Extending a lower bound as orbitals are added: the π electrons of the molecule N#CC1=NC1 with its N1–C2 bond stretched to 2.50 Å

The molecule C₃H₂N₂ (SMILES N#CC1=NC1, with its heavy atoms numbered from the left), with its N1–C2 bond stretched from 1.15 to 2.50 Å. Bond lengths in Å: C3–N4 1.26. We keep 4 electrons in 4 delocalized RHF/6-31G* orbitals, named by their main parts, and freeze the other 30. Filled in the mean field: 1 = p(C2) + p(C3) + p(N4), 2 = p(N1) + p(C2) − p(N4). Empty: 3 = p(N1) − p(C2) + p(N4), 4 = p(C2) − p(C3) + p(N4).

Let a_p and b_p remove an up and a down electron from orbital p, and E_pq = a_p†a_q + b_p†b_q. Then H = Σ h_pq E_pq + ½ Σ (pq|rs) (E_pq E_rs − δ_qr E_ps) is defined by these rounded integrals, with h_pq = h_qp and (pq|rs) = (qp|rs) = (rs|pq). Any others are set to zero. That can drop small repulsion integrals, apart from their mean field, which we add to h. With that and the rounding, this H is only a model of the active space. Energies are in millihartree.
h11 = −1410, h22 = −1056, h33 = −1025, h44 = −988, h12 = 25, h13 = 18, h14 = 44, h23 = 129, h24 = 18, h34 = −43
(11|11) = 451, (11|22) = 247, (11|33) = 242, (11|44) = 443, (22|22) = 332, (22|33) = 354, (22|44) = 271, (33|33) = 389, (33|44) = 267, (44|44) = 474
(12|12) = 56, (13|13) = 49, (14|14) = 101, (23|23) = 181, (24|24) = 51, (34|34) = 64
(11|12) = −52, (11|13) = 21, (11|14) = −26, (11|23) = −111, (11|24) = −31, (11|34) = 66, (22|12) = 26, (22|13) = −13, (22|14) = 14, (22|23) = 44, (22|24) = 19, (22|34) = −36, (33|12) = 26, (33|13) = −8, (33|14) = 14, (33|23) = 80, (33|24) = 12, (33|34) = −38, (44|12) = −20, (44|13) = −8, (44|14) = −46, (44|23) = −115, (44|24) = −4, (44|34) = 40
(12|13) = −49, (12|14) = −24, (12|23) = 13, (12|24) = 46, (12|34) = −53, (13|14) = 37, (13|23) = 13, (13|24) = −45, (13|34) = 42, (14|23) = −15, (14|24) = −12, (23|24) = −19, (23|34) = −21, (24|34) = −51

We have numbered the empty orbitals roughly in order of falling occupation, from a preliminary diagonalization of the whole active space. We begin with orbitals 1 to 3, dropping every term of H that has another, and then bring back orbital 4. H, E₀, the operators and the sums over orbitals always refer to the orbitals kept so far.

E₀ is the lowest energy of this finite-basis H for 4 electrons with total spin 0. ⟨H⟩ is linear in the moments γ_pq = ⟨E_pq⟩ and Γ(pq|rs) = ⟨E_pq E_rs⟩ − δ_qr γ_ps, the spin-free one- and two-electron reduced density matrices (RDMs). As H is real, we can take the state to be real, with γ_pq = γ_qp and Γ(pq|rs) = Γ(rs|pq) = Γ(qp|sr). Minimizing ⟨H⟩ over all values of the moments that meet a chosen set of necessary conditions is a semidefinite program, and gives a lower bound (the variational 2-RDM method, or bootstrap).

Our operators are the excitations E_pq, the triplet excitations M_pq = √6 b_p†a_q, the singlet pairs S_pq = b_q a_p + b_p a_q, the triplet pairs T_pq = √6 a_q a_p, the hole pairs S† and T†, and c_p = √2 a_p and c†. The square roots only clear fractions. Averaging a state over all directions of its spin leaves γ and Γ unchanged, so we always do so, for trial states too. Then γ and Γ determine the averages of our operators' products. Normal ordering gives
⟨E_pq†E_rs⟩ = δ_pr γ_qs + Γ(qp|rs)
⟨M_pq†M_rs⟩ = 3δ_pr γ_qs − Γ(qp|rs) − 2Γ(qs|rp)
⟨S_pq†S_rs⟩ = Γ(pr|qs) + Γ(ps|qr)
⟨T_pq†T_rs⟩ = Γ(pr|qs) − Γ(ps|qr)
For holes, add 2δ_pq w_rs + 2δ_rs w_pq − δ_ps w_rq − δ_rq w_ps to each Γ(pq|rs), where w = δ − γ.

The N-representability conditions that we impose are:
- Sum rules, two for the number of electrons and one for the total spin: Σ γ_pp = 4, Σ_r Γ(pq|rr) = 3γ_pq and Σ_r Γ(pr|rq) = 0.
- Box bounds: 0 ≤ γ_pp ≤ 2, 0 ≤ Γ(pp|qq) ≤ 4, and any other γ is within ±1 and Γ within ±2.
- ⟨A†A⟩ ≥ 0 for each single operator A above.
- The square O†O has ⟨O†O⟩ ≥ 0 for every real combination O of the operators in a chosen basis, so that their moment matrix ⟨A†B⟩ is positive semidefinite. It has a block for each type of operator, and the constant 1 counts as type E. Complete blocks give the P (S, T), Q (S†, T†) and G (E, M) conditions. With only two holes, as at the start, Q alone would already be exact.

This H is small enough to diagonalize, so we do that first. To make a trial state, we take the main kets of the exact lowest state, and optimize and round their amplitudes. This trial state, which we don't normalize, gives an upper bound. In its kets, pq creates the singlet pair a_p†b_q† + a_q†b_p†, and pp creates a_p†b_p†.
ψ = 20|11 22⟩ − 15|11 33⟩ + |11 23⟩
Its energy is U ≈ −3408.364, and its correlation energy, counted from its first ket, is 135. The orbitals hold 2.00, 1.28 and 0.72 electrons. By the gap we mean U minus the lower bound, and by a gain or loss a rise or fall of the lower bound. We also solve with complete blocks beforehand, and use that bound and E₀ to judge our progress and decide when to stop.

We start with an empty basis. The bound is then −5698.

At each step we look for single operators or small groups that would rule out the current minimizer, and shortlist them, mainly by cheap estimates that use ψ. We try each candidate by solving again, and keep the one that raises the bound most per operator. Those that we show or work through are picked afterwards: the winner, and a sample that favours large gains and violations. Choices are made before rounding, and ties or very near ties are broken arbitrarily. Gains, losses and computed bounds follow from the rounded gaps, so a very small gain or loss shows as zero. Moments, matrix entries, weights and other diagnostics are each rounded from unrounded values, so they can disagree in the last digits, or show as zero when small. Numbers are computed in floating point unless they are called proved. Proved bounds are rounded outwards, and the windows between them come from the printed numbers, as do percentages. By the minimizer we mean the optimal moments, taken near their analytic centre if they aren't unique.

In tables, O combines the new operators, and perhaps some already in the basis, so that its square has a negative average at the minimizer.

Steps 1 and 2, showing only what we keep:
step | gap | add | O | ⟨O†O⟩ | in ψ | gain
1 | 2290 | S11†, S12†, S13† | S11† − 0.9 S12† + 0.9 S13† | −26 | 0 | 1325
2 | 965 | S23† | S11† − S23† | −8.0 | 0.01 | 256

The dual solution is a certificate: it writes ⟨H⟩ as the bound plus nonnegative terms, such as weighted squares. A term's slack is its value in ψ, so the slacks add up to the gap and show where the bound, or ψ, falls short. In a tight certificate, an operator's square can therefore have a large weight only if the operator nearly annihilates ψ. A certificate's split into squares isn't unique, so squares that we quote in different places can come from different splits.

Step 3. The gap is 709. We try 22 candidates, and show 10.
Terms with most slack, taking at most one from each block: 181(2 + Γ(23|23)) has 189; 72(2 + Γ(23|33)) has 141.
(a) The minimizer has Γ(12|12) = −2 (0.00 in ψ; coefficient 56 in ⟨H⟩, counting every term with this moment), γ22 = 2 (1.28 in ψ), γ11 = 2, Γ(11|11) = 2 and Γ(22|22) = 2. For O = S11† + S22†,
⟨O†O⟩ = [4 − 4γ11 + 2Γ(11|11)] + [4 − 4γ22 + 2Γ(22|22)] + 4Γ(12|12) = 0.00 + 0.00 − 8.00 = −8.00, against 1.4 in ψ.
Adding S22† would constrain Γ(12|12), Γ(12|32) and γ12, whose box-bound terms have slack 112 + 52 + 12 = 176. It gains 332.
(b) The minimizer has Γ(12|32) = −2 (0.00 in ψ; coefficient 26 in ⟨H⟩), Γ(12|33) = −2 (0.00 in ψ; coefficient 52 in ⟨H⟩), Γ(23|33) = −2 (−0.05 in ψ; coefficient 160 in ⟨H⟩), γ33 = 0, Γ(12|21) = −2, Γ(23|32) = 0 and Γ(33|33) = 0. For O = E12 + E23 + E33,
⟨O†O⟩ = [γ22 + Γ(12|21)] + [γ33 + Γ(23|32)] + [γ33 + Γ(33|33)] + 2Γ(12|32) + 2Γ(12|33) + 2Γ(23|33) = 0.00 + 0.00 + 0.00 − 4.00 − 4.00 − 4.00 = −12.00, against 2.1 in ψ.
Adding E12, E23 and E33 would constrain Γ(23|33), Γ(12|32) and Γ(12|33), whose box-bound terms have slack 141 + 52 + 12 = 205. They gain 156.
Gains from other candidates: E12 and E21 → 112; E23 and E32 → 217; M23 and M32 → 229; S11, S22 and S33 → 394; S12, S23 and S33 → 193; S22 and S33 → 229; S23 and S33 → 144; S33† → 206.
We keep S22†.

Step 4. The gap is 377. We try 21 candidates, and show 11.
(a) The minimizer has Γ(23|23) = −2 (−0.96 in ψ; coefficient 181 in ⟨H⟩), Γ(33|33) = 0 (0.72 in ψ) and Γ(22|22) = 2. For O = S33 + 0.6 S22,
⟨O†O⟩ = 2Γ(33|33) + 0.72Γ(22|22) + 2.4Γ(23|23) = 0.00 + 1.44 − 4.80 = −3.36, against 0.06 in ψ.
Adding S22 and S33 would constrain Γ(23|23), whose box-bound term has slack 189. They gain 225.
(b) The minimizer has Γ(13|13) = −2 (0.00 in ψ; coefficient 49 in ⟨H⟩) and Γ(13|23) = −2 (0.00 in ψ; coefficient 26 in ⟨H⟩). For A = S11†, B = S12† and C = S33†,
⟨A†A⟩ = 4 − 4γ11 + 2Γ(11|11) = 0
⟨A†B⟩ = −2γ12 + 2Γ(11|12) = 0, ⟨B†B⟩ = 2 − γ11 − γ22 + Γ(11|22) + Γ(12|21) = 0
⟨A†C⟩ = 2Γ(13|13) = −4, ⟨B†C⟩ = 2Γ(13|23) = −4, ⟨C†C⟩ = 4 − 4γ33 + 2Γ(33|33) = 4
So O = A + B + C has ⟨O†O⟩ = −12, against 2.6 in ψ.
Adding S33† would constrain Γ(23|23), Γ(13|13) and Γ(13|23), whose box-bound terms have slack 189 + 98 + 52 = 339. It gains 375.
(c) The minimizer has Γ(13|23) = −2 (0.00 in ψ; coefficient 26 in ⟨H⟩), γ33 = 0 (0.72 in ψ), γ22 = 2, Γ(11|33) = 0, Γ(13|31) = 0, Γ(22|33) = 0 and Γ(23|32) = 0. For O = M13 − 0.6 M32,
⟨O†O⟩ = [3γ33 − 2Γ(11|33) − Γ(13|31)] + 0.36[3γ22 − 2Γ(22|33) − Γ(23|32)] + 3.6Γ(13|23) = 0.00 + 2.16 − 7.20 = −5.04, against 1.4 in ψ.
Adding M13 and M32 would constrain Γ(13|23), whose box-bound term has slack 52. They gain 51.
Gains from other candidates: E23 and E32 → 196; M13, M23 and M31 → 138; M13, M31 and M32 → 143; M23 and M31 → 46; M23 and M32 → 226; S11, S12 and S33 → 123; S11 and S33 → 74; S12, S22 and S33 → 276.
We keep S33†. To see why S22† and S33† go together, note that S22†|11 33⟩ = S33†|11 22⟩. These kets have amplitudes −15 and 20 in ψ, so they cancel in S22† + 0.75 S33†. Its square averages to 0 in ψ, against 1.4 for S22† alone. The new certificate has S33† in the square of S22† + 0.76 S33† + 0.27 S11† + 0.14 S12†, with weight 60, and its cross terms with S33† supply all of the coefficient 181 of Γ(23|23) in ⟨H⟩.

With 6 operators added, the gap is 1.619. We stop here, and accept this gap against the 1.619 that complete blocks would leave. We try removing each operator in turn, but drop none.

The sum-of-squares certificate for the conditions that we chose, rounded to rational numbers and verified in exact arithmetic, proves E₀ ≥ −3409.984.

With the trial state, we have proved −3409.984 ≤ E₀ ≤ −3408.363, a window of 1.621, or 1.2% of ψ's correlation energy. Our earlier diagonalization gave E₀ ≈ −3409.983, so the lower bound is off by 0.001 and the upper by 1.620.

Now bring back orbital 4, p(C2) − p(C3) + p(N4). That can lower E₀, so the last lower bound need not hold.

As before, we first diagonalize H, solve with complete blocks, and make a trial state:
ψ = 100|11 22⟩ − 77|11 33⟩ − 15|12 34⟩ − 13|22 44⟩ + 11|33 44⟩ − 8|14 23⟩ + 7|11 23⟩ + 5|11 34⟩ − 4|22 34⟩ − 3|13 22⟩ − 3|24 33⟩
Its energy is U ≈ −3450.855, and its correlation energy, counted from its first ket, is 178. The orbitals hold 1.92, 1.24, 0.76 and 0.08 electrons.

With the basis that we have, the bound is −8716.

No operator in the basis acts on the new orbital yet. So for as long as box bounds account for over 30% of the gap, we try whole classes of operators that do, and keep the class that gains most per operator if it closes at least a fifth of the gap. The gap is 5265.
The off-diagonal moments that lower the minimizer's energy most, relative to ψ, are Γ(23|44) = 1.85 (0.00 in ψ; coefficient −230 in ⟨H⟩), γ23 = −1 (0.02 in ψ; coefficient 258 in ⟨H⟩), Γ(23|33) = −1.68 (−0.06 in ψ; coefficient 160 in ⟨H⟩) and Γ(11|34) = −2 (−0.09 in ψ; coefficient 132 in ⟨H⟩).
add | gain
E14, E24, E34 | 283
E14, E24, E34, E41, E42, E43, E44 | 1347
E41, E42, E43 | 55
M14, M24, M34 | 382
M14, M24, M34, M41, M42, M43, M44 | 1802
M41, M42, M43 | 319
S14, S24, S34, S44 | 1005
S14†, S24†, S34†, S44† | 4149
T14, T24, T34 | 73
T14†, T24†, T34† | 111
We keep S14†, S24†, S34† and S44†.

We try the classes once more, but the one that gains most per operator would close less than a fifth of the gap, so we leave it out.

Step 1. The gap is 1116. We try 22 candidates, and show 12.
(a) The minimizer has Γ(34|34) = −1.76 (0.00 in ψ; coefficient 64 in ⟨H⟩), γ33 = 0.30, γ44 = 0.02, Γ(33|44) = 0.02 and Γ(34|43) = −0.02. For O = M34 − 0.9 M43,
⟨O†O⟩ = [3γ44 − 2Γ(33|44) − Γ(34|43)] + 0.81[3γ33 − 2Γ(33|44) − Γ(34|43)] + 5.4Γ(34|34) = 0.04 + 0.71 − 9.50 = −8.75, against 1.8 in ψ.
Adding M34 and M43 gains 62.
(b) The minimizer has Γ(23|42) = −2 (−0.01 in ψ; coefficient −38 in ⟨H⟩) and Γ(22|34) = 2 (0.01 in ψ; coefficient −72 in ⟨H⟩). For A = T23, B = T24 and C = T13,
⟨A†A⟩ = Γ(22|33) − Γ(23|32) = 0
⟨A†B⟩ = Γ(22|34) − Γ(23|42) = 4, ⟨B†B⟩ = Γ(22|44) − Γ(24|42) = 0.02
⟨A†C⟩ = Γ(12|33) − Γ(13|32) = −3.96, ⟨B†C⟩ = Γ(12|34) − Γ(14|32) = 3.99, ⟨C†C⟩ = Γ(11|33) − Γ(13|31) = 0.86
So O = A − B + 0.9C has ⟨O†O⟩ = −22, against 1.4 in ψ.
Adding T13, T23 and T24 would constrain Γ(14|32), Γ(23|42) and Γ(22|34), whose box-bound terms have slack 153 + 89 + 53 = 295. They gain 390.
(c) The minimizer has Γ(23|42) = −2 (−0.01 in ψ; coefficient −38 in ⟨H⟩), Γ(22|34) = 2 (0.01 in ψ; coefficient −72 in ⟨H⟩), Γ(22|33) = 0.10, Γ(22|44) = 0.02, Γ(23|32) = 0.10 and Γ(24|42) = 0. For O = T23 − T24,
⟨O†O⟩ = [Γ(22|33) − Γ(23|32)] + [Γ(22|44) − Γ(24|42)] − 2[Γ(22|34) − Γ(23|42)] = 0.00 + 0.02 − 8.00 = −7.98, against 0.14 in ψ.
Adding T23 and T24 would constrain Γ(23|42) and Γ(22|34), whose box-bound terms have slack 89 + 53 = 142. They gain 173.
Gains from other candidates: E14 and E23 → 139; T13, T14 and T24 → 382; T13 and T24 → 140; T14 and T24 → 84; T13† and T14† → 173; T13† and T23† → 84; T13†, T23† and T24† → 382; T13† and T24† → 140; T23† and T24† → 162.
We keep T13, T23 and T24. The new certificate has T13 in the square of T24 − 0.55 T23 − 0.39 T13, with weight 49, and its cross terms with T13 supply −38 of the coefficient −106 of Γ(12|34) in ⟨H⟩.

Step 2. The gap is 726. We try 22 candidates, and show 6.
Slack in each block or other part of the certificate, leaving out any that rounds to zero: box bounds 398, single operators 13, S† 302, T 13.
Terms with most slack: the square of S24† − 0.67 S34† − 0.21 S44† + 0.1 S23† + … with weight 120 has 179; 59(2 − Γ(11|24)) has 118; 36(2 − Γ(13|24)) has 62.
Off the diagonal, the energy is lowered most by Γ(23|44) = 2 (0.00 in ψ; coefficient −230 in ⟨H⟩), Γ(12|43) = 2 (0.00 in ψ; coefficient −106 in ⟨H⟩), Γ(12|31) = 1.76 (−0.02 in ψ; coefficient −98 in ⟨H⟩) and Γ(12|24) = −1.70 (−0.02 in ψ; coefficient 92 in ⟨H⟩).
add | O | ⟨O†O⟩ | in ψ | gain
E12, E32, E34 | E12 − E34 + 0.8 E32 | −9.2 | 1.0 | 183
E21, E23, E43 | E21 + E23 − E43 | −10 | 2.2 | 139
T12, T14 | T14 − T23 − 0.7 T12 | −17 | 2.1 | 232
T12, T34 | T23 − T34 + 0.7 T12 | −17 | 1.6 | 283
T34 | T23 − T34 | −7.9 | 0.12 | 105
T12†, T14† | T12† − T14† | −7.9 | 0.12 | 83
We keep T12 and T34.

If a square averages to −v at the minimizer, forcing it up to zero should raise the bound by about kv²/2, where k is its stiffness. A new operator often gains more than that, since it allows other squares too. One extra solve gives the stiffness of every square: 1/k = gᵀ(∇²Φ)⁻¹g, where g is the gradient of that average with respect to the independent moments, and Φ = −μ Σ log det is the interior-point solver's barrier, summed over the blocks and scalar inequalities, at the central path's point with μ = gap/200. These estimates can be a poor guide, so we leave them out at steps where box bounds account for much of the gap.

Step 3. The gap is 443. We try 22 candidates, and show 9.
Terms with most slack: the square of S24† − 0.66 S34† − 0.15 S13† + 0.12 S12† + … with weight 139 has 167.
(a) The minimizer has Γ(13|42) = −1.90 (0.00 in ψ; coefficient −90 in ⟨H⟩), γ33 = 0.37, γ44 = 0.09, Γ(13|31) = −0.25 and Γ(24|42) = 0.06. For O = E13 + E24,
⟨O†O⟩ = [γ33 + Γ(13|31)] + [γ44 + Γ(24|42)] + 2Γ(13|42) = 0.12 + 0.15 − 3.80 = −3.53, against 0.16 in ψ.
Adding E13 and E24 would give the enlarged matrix the lowest eigenvalue −1.8, whose eigenvector's square has stiffness 59, which suggests a gain of 96. They gain 28.
(b) The minimizer has Γ(34|34) = −1.65 (0.00 in ψ; coefficient 64 in ⟨H⟩), Γ(33|44) = 0.14 and Γ(34|43) = −0.09. For O = M34 − 0.9 M43,
⟨O†O⟩ = [3γ44 − 2Γ(33|44) − Γ(34|43)] + 0.81[3γ33 − 2Γ(33|44) − Γ(34|43)] + 5.4Γ(34|34) = 0.08 + 0.75 − 8.91 = −8.08, against 1.8 in ψ.
Adding M34 and M43 would give eigenvalue −4.5 and stiffness 16, so we expect 162. They gain 74.
(c) The minimizer has Γ(12|43) = 2 (0.00 in ψ; coefficient −106 in ⟨H⟩), Γ(11|44) = 0.02, Γ(14|41) = 0.02, Γ(22|33) = 0.10 and Γ(23|32) = 0.09. For O = T14 − T23,
⟨O†O⟩ = [Γ(11|44) − Γ(14|41)] + [Γ(22|33) − Γ(23|32)] − 2[Γ(12|43) − Γ(13|42)] = 0.00 + 0.01 − 7.80 = −7.79, against 0.18 in ψ.
Adding T14 would give eigenvalue −4.2 and stiffness 17, so we expect 150. It gains 65.
Gains from other candidates: E12, E34 and E43 → 96; E34 and E43 → 60; M13 and M24 → 34; S33 and S44 → 77; S34 and S44 → 86; T14† and T23† → 32.
We keep T14. Since T14 takes an electron from the nearly empty orbital 4, it nearly annihilates ψ, and its square averages to only 0.088 there. The new certificate has T14 in the square of T14 − 0.33 T12 + 0.07 T34 − 0.07 T23 + …, with weight 60, and its cross terms with T14 supply −40 of the coefficient −62 of Γ(11|24) in ⟨H⟩.

Step 4. The gap is 378. We try 22 candidates, and show 7.
Slack by part: box bounds 2, single operators 2, S† 321, T 53.
(a) The minimizer has Γ(34|44) = −1.08 (0.01 in ψ; coefficient 80 in ⟨H⟩), Γ(33|44) = 0.10, Γ(34|43) = −0.08 and Γ(44|44) = 0. For O = S34 + S44,
⟨O†O⟩ = [Γ(33|44) + Γ(34|43)] + 2Γ(44|44) + 4Γ(34|44) = 0.02 + 0.00 − 4.32 = −4.30, against 0.17 in ψ.
Adding S34 and S44 would give eigenvalue −2.2 and stiffness 55, so we expect 133. They gain 77.
(b) The minimizer has Γ(34|34) = −1.68 (0.00 in ψ; coefficient 64 in ⟨H⟩), γ33 = 0.12, γ34 = −0.05 and γ44 = 0.24. For O = E34 + E43 + 0.8 E44,
⟨O†O⟩ = [γ44 + Γ(34|43)] + [γ33 + Γ(34|43)] + 0.64[γ44 + Γ(44|44)] + 2Γ(34|34) + 1.6Γ(34|44) + 1.6[γ34 + Γ(34|44)] = 0.16 + 0.04 + 0.15 − 3.36 − 1.73 − 1.81 = −6.55, against 0.88 in ψ.
Adding E34, E43 and E44 would give eigenvalue −2.5 and stiffness 54, so we expect 169. They gain 106.
Gains from other candidates: E33 and E43 → 26; M24 and M34 → 55; M32, M34 and M43 → 78; M34 and M43 → 65; S33 and S44 → 75.
We keep S34 and S44. The new certificate has S34 in the square of S44 + 0.49 S34, with weight 63.

Step 5. The gap is 301. We try 22 candidates, and show 11.
(a) The minimizer has Γ(24|43) = 0.37 (0.00 in ψ; coefficient −102 in ⟨H⟩), Γ(23|44) = 0.40 (0.00 in ψ; coefficient −230 in ⟨H⟩), γ33 = 0.49 (0.76 in ψ), γ44 = 0.19, Γ(22|33) = 0.31, Γ(23|32) = 0.16 and Γ(44|44) = 0.00. For O = M44 + 0.9 M23,
⟨O†O⟩ = [3γ44 − 3Γ(44|44)] + 0.81[3γ33 − 2Γ(22|33) − Γ(23|32)] − 1.8[Γ(23|44) + 2Γ(24|43)] = 0.57 + 0.56 − 2.05 = −0.92, against 1.9 in ψ.
Adding M23 and M44 would give eigenvalue −0.51 and stiffness 60, so we expect 8. They gain 10.
(b) The minimizer has Γ(34|34) = −1.39 (0.00 in ψ; coefficient 64 in ⟨H⟩), Γ(33|44) = 0.21 and Γ(34|43) = −0.19. For O = M34 − 0.9 M43,
⟨O†O⟩ = [3γ44 − 2Γ(33|44) − Γ(34|43)] + 0.81[3γ33 − 2Γ(33|44) − Γ(34|43)] + 5.4Γ(34|34) = 0.34 + 1.00 − 7.51 = −6.17, against 1.8 in ψ.
Adding M34 and M43 would give eigenvalue −3.4 and stiffness 11, so we expect 64. They gain 39.
(c) The minimizer has Γ(24|34) = 0.57 (0.00 in ψ; coefficient −102 in ⟨H⟩). For O = S44 − 0.8 S23,
⟨O†O⟩ = 2Γ(44|44) + 0.64[Γ(22|33) + Γ(23|32)] − 3.2Γ(24|34) = 0.00 + 0.30 − 1.82 = −1.52, against 0.08 in ψ.
Adding S23 would give eigenvalue −0.95 and stiffness 210, so we expect 95. It gains 64.
Gains from other candidates: E24, E34 and E43 → 57; E24 and E43 → 9; M13 and M24 → 17; M13 and M34 → 23; M14 and M44 → 18; S22 → 6; S24 → 36; S33 → 46.
We keep S23.

Step 6. The gap is 237.3. We try 22 candidates, and show 9.
Terms with most slack: the square of S24† − 0.77 S34† − 0.17 S23† − 0.14 S13† + … with weight 99 has 147.
Off the diagonal, the energy is lowered most by γ23 = −0.38 (0.02 in ψ; coefficient 258 in ⟨H⟩), Γ(34|34) = −1.16 (0.00 in ψ; coefficient 64 in ⟨H⟩) and Γ(23|33) = −0.48 (−0.06 in ψ; coefficient 160 in ⟨H⟩).
add | lowest eigenvector of the enlarged matrix | eigenvalue −v | eigenvector's square in ψ | k | kv²/2 | gain
E14, E23, E32 | 0.7 E14 + 0.5 E23 + 0.5 E32 | −0.65 | 0.034 | 180 | 38 | 24.4
E34, E43 | 0.8 E34 + 0.6 E43 | −0.94 | 0.37 | 21 | 9.3 | 6.9
M14, M44 | 0.7 M14 + 0.7 M44 | −0.60 | 0.16 | 35 | 6.3 | 5.5
M23, M33 | 0.8 M33 − 0.6 M23 | −0.45 | 0.65 | 57 | 5.8 | 4.0
M24, M34 | 0.7 M24 + 0.7 M34 | −0.80 | 0.074 | 130 | 42 | 26.9
M34, M43 | 0.8 M34 − 0.6 M43 | −2.8 | 0.94 | 3.0 | 12 | 9.1
S11 | 0.9 S44 + 0.3 S34 − 0.3 S23 + 0.2 S11 | −0.089 | 0.016 | 450 | 1.8 | 4.8
S13 | 0.8 S34 + 0.5 S44 + 0.4 S13 + … | −0.11 | 0.23 | 66 | 0.4 | 0.4
S33 | 0.7 S44 + 0.7 S33 + 0.3 S23 − 0.04 S34 | −2.1 | 0.60 | 8.6 | 19 | 41.7
We keep S33.

Step 7. The gap is 195.6. We try 22 candidates, and show 8.
Slack by part: S 15, S† 151, T 30.
add | eigenvector | −v | in ψ | k | kv²/2 | gain
E14, E23, E32 | 0.8 E14 + 0.5 E23 + 0.5 E32 | −0.39 | 0.038 | 160 | 12 | 11.3
E14, E32, E41 | 0.9 E14 + 0.4 E32 + 0.2 E41 | −0.14 | 0.25 | 210 | 2.1 | 1.8
E24, E34 | 0.7 E24 − 0.7 E34 | −0.18 | 0.081 | 490 | 7.9 | 8.6
M14, M44 | 0.7 M44 + 0.7 M14 | −0.43 | 0.16 | 29 | 2.7 | 2.6
M24, M31, M34 | 0.7 M24 + 0.7 M34 − 0.2 M31 | −0.94 | 0.33 | 87 | 38 | 35.5
M24, M34 | 0.7 M34 + 0.7 M24 | −0.75 | 0.075 | 87 | 24 | 20.0
S22 | 0.5 S33 + 0.5 S44 + 0.5 S23 + 0.5 S22 + … | −0.76 | 0.040 | 89 | 26 | 30.1
S24 | 0.7 S24 − 0.5 S34 − 0.4 S44 − 0.2 S33 + … | −0.76 | 0.13 | 85 | 25 | 50.6
We keep S24.

Step 8. The gap is 145.0. We try 23 candidates, and show 6.
Terms with most slack: the square of S11† + 0.97 S33† − 0.89 S14† + 0.74 S22† + … with weight 21 has 29; the square of T34 − 0.54 T12 − 0.14 T13 + 0.13 T14 + … with weight 26 has 21; the square of S23 + 0.52 S33 − 0.21 S24 + 0.2 S44 + … with weight 68 has 19.
Off the diagonal, the energy is lowered most by γ23 = −0.40 (0.02 in ψ; coefficient 258 in ⟨H⟩), Γ(22|23) = −0.61 (0.08 in ψ; coefficient 88 in ⟨H⟩) and Γ(12|31) = 0.57 (−0.02 in ψ; coefficient −98 in ⟨H⟩).
add | eigenvector | −v | in ψ | k | kv²/2 | gain
E14, E32 | 0.8 E14 + 0.6 E32 | −0.17 | 0.40 | 130 | 1.9 | 1.2
E14, E32, E41 | 0.7 E14 + 0.6 E32 + 0.3 E41 | −0.37 | 0.52 | 140 | 10 | 7.3
M12, M13 | 0.8 M13 + 0.6 M12 | −0.42 | 0.078 | 63 | 5.6 | 5.0
M24, M31, M34 | 0.6 M34 + 0.6 M24 − 0.5 M31 | −1.6 | 1.1 | 48 | 61 | 30.2
S14 | 0.7 S14 − 0.7 S44 − 0.2 S33 − 0.1 S24 + … | −0.89 | 0.070 | 79 | 31 | 25.7
S22 | 0.7 S23 + 0.5 S22 + 0.4 S33 + 0.3 S44 + … | −1.1 | 0.16 | 86 | 52 | 46.7
We keep S22. Note that S33|11 33⟩ = S22|11 22⟩. These kets have amplitudes −77 and 100 in ψ, so they cancel in S33 + 0.77 S22. Its square averages to 0.011 in ψ, against 1.4 for S33 alone. The new certificate has S22 in the square of S33 + 0.96 S23 + 0.59 S44 + 0.56 S22 + …, with weight 27, and its cross terms with S22 supply 59 of the coefficient 88 of Γ(22|23) in ⟨H⟩.

Step 9. The gap is 98.3. We try 22 candidates, and show 7.
Off the diagonal, the energy is lowered most by Γ(23|44) = 0.20 (0.00 in ψ; coefficient −230 in ⟨H⟩), Γ(13|24) = 0.79 (0.30 in ψ; coefficient −90 in ⟨H⟩), Γ(13|34) = −0.28 (0.02 in ψ; coefficient 84 in ⟨H⟩) and Γ(14|44) = 0.25 (0.00 in ψ; coefficient −92 in ⟨H⟩).
add | eigenvector | −v | in ψ | k | kv²/2 | gain
E14, E23, E32 | 0.8 E14 + 0.5 E32 + 0.4 E23 | −0.18 | 0.055 | 190 | 3.1 | 2.9
M13, M14 | 0.8 M13 − 0.6 M14 | −0.27 | 0.091 | 13 | 0.5 | 0.6
M14, M24, M34 | 0.7 M24 + 0.6 M34 + 0.4 M14 | −0.53 | 0.10 | 20 | 2.8 | 3.4
M24, M31, M34 | 0.7 M34 + 0.6 M24 − 0.4 M31 | −0.66 | 0.67 | 26 | 5.7 | 5.6
S11 | 0.9 S44 − 0.3 S34 + 0.3 S11 − 0.2 S23 + … | −0.21 | 0.17 | 55 | 1.2 | 6.0
S13 | 0.7 S34 + 0.4 S13 + 0.3 S33 + 0.3 S22 + … | −0.25 | 0.17 | 82 | 2.6 | 6.2
S14 | 0.7 S14 − 0.6 S44 − 0.3 S24 + 0.1 S34 + … | −0.38 | 0.055 | 86 | 6.2 | 5.9
We keep S13. Note that S24|12 34⟩ = S13|11 33⟩ and S24|14 23⟩ = S13|11 33⟩. In ψ, |12 34⟩, |14 23⟩ and |11 33⟩ have amplitudes −15, −8 and −77, so they cancel in S24 − 0.3 S13. Its square averages to 0.0093 in ψ, against 0.086 for S24 alone. The new certificate has S13 in the square of S24 − 0.92 S34 − 0.6 S23 − 0.19 S13 + …, with weight 47, and its cross terms with S13 supply 16 of the coefficient 84 of Γ(13|34) in ⟨H⟩.

Steps 10 to 14, showing only what we keep:
step | gap | add | O | ⟨O†O⟩ | in ψ | gain
10 | 92.1 | S14 | S14 − 0.9 S44 | −0.49 | 0.058 | 11.8
11 | 80.3 | S12 | S24 − 0.9 S34 + 0.5 S12 | −0.37 | 0.18 | 13.6
12 | 66.7 | S11 | S44 − 0.6 S23 + 0.3 S11 | −0.20 | 0.11 | 7.5
13 | 59.2 | E21, E24, E31, E34 | E24 − E34 + 0.8 E21 − 0.8 E31 | −1.1 | 0.62 | 21.5
14 | 37.7 | E11, E22, E33 | E34 + 0.8 E11 − 0.7 E22 − 0.6 E33 | −0.62 | 0.16 | 20.9

With 27 operators added, the gap is 16.79. We stop here to keep the program small. We try removing each operator in turn, but drop none.

The sum-of-squares certificate for the conditions that we chose, rounded to rational numbers and verified in exact arithmetic, proves E₀ ≥ −3467.65. These are some of its main squares:
weight | operator | slack
68 | S44 − 0.32 S14 − 0.31 S23 + 0.29 S34 + … | 1.6
63 | E24 − 0.87 E34 + 0.4 E21 − 0.35 E31 + … | 3.5
43 | S14 + 0.68 S33 − 0.59 S24 + 0.55 S23 + … | 0.6
38 | S34 − 0.72 S24 − 0.54 S33 − 0.45 S22 + … | 0.8
34 | S11† + 0.61 S22† + 0.52 S33† + 0.2 S44† + … | 0.9
Since S44 takes an electron from the nearly empty orbital 4, it nearly annihilates ψ, and its square averages to only 0.068 there.

With the trial state, we have proved −3467.65 ≤ E₀ ≤ −3450.85, a window of 16.80, or 9.4% of ψ's correlation energy. Our earlier diagonalization gave E₀ ≈ −3451.59, so the lower bound is off by 16.06 and the upper by 0.74.

Here is a summary, with the gaps that complete blocks would leave, alone and with the T1 and T2 conditions (⟨O†O + OO†⟩ ≥ 0 for every cubic O):
orbitals | operators kept | gap | with P, Q and G | with T1 and T2 too
3 | 6 | 1.619 | 1.619 | 1.619
4 | 33 | 16.79 | 2.481 | 0.735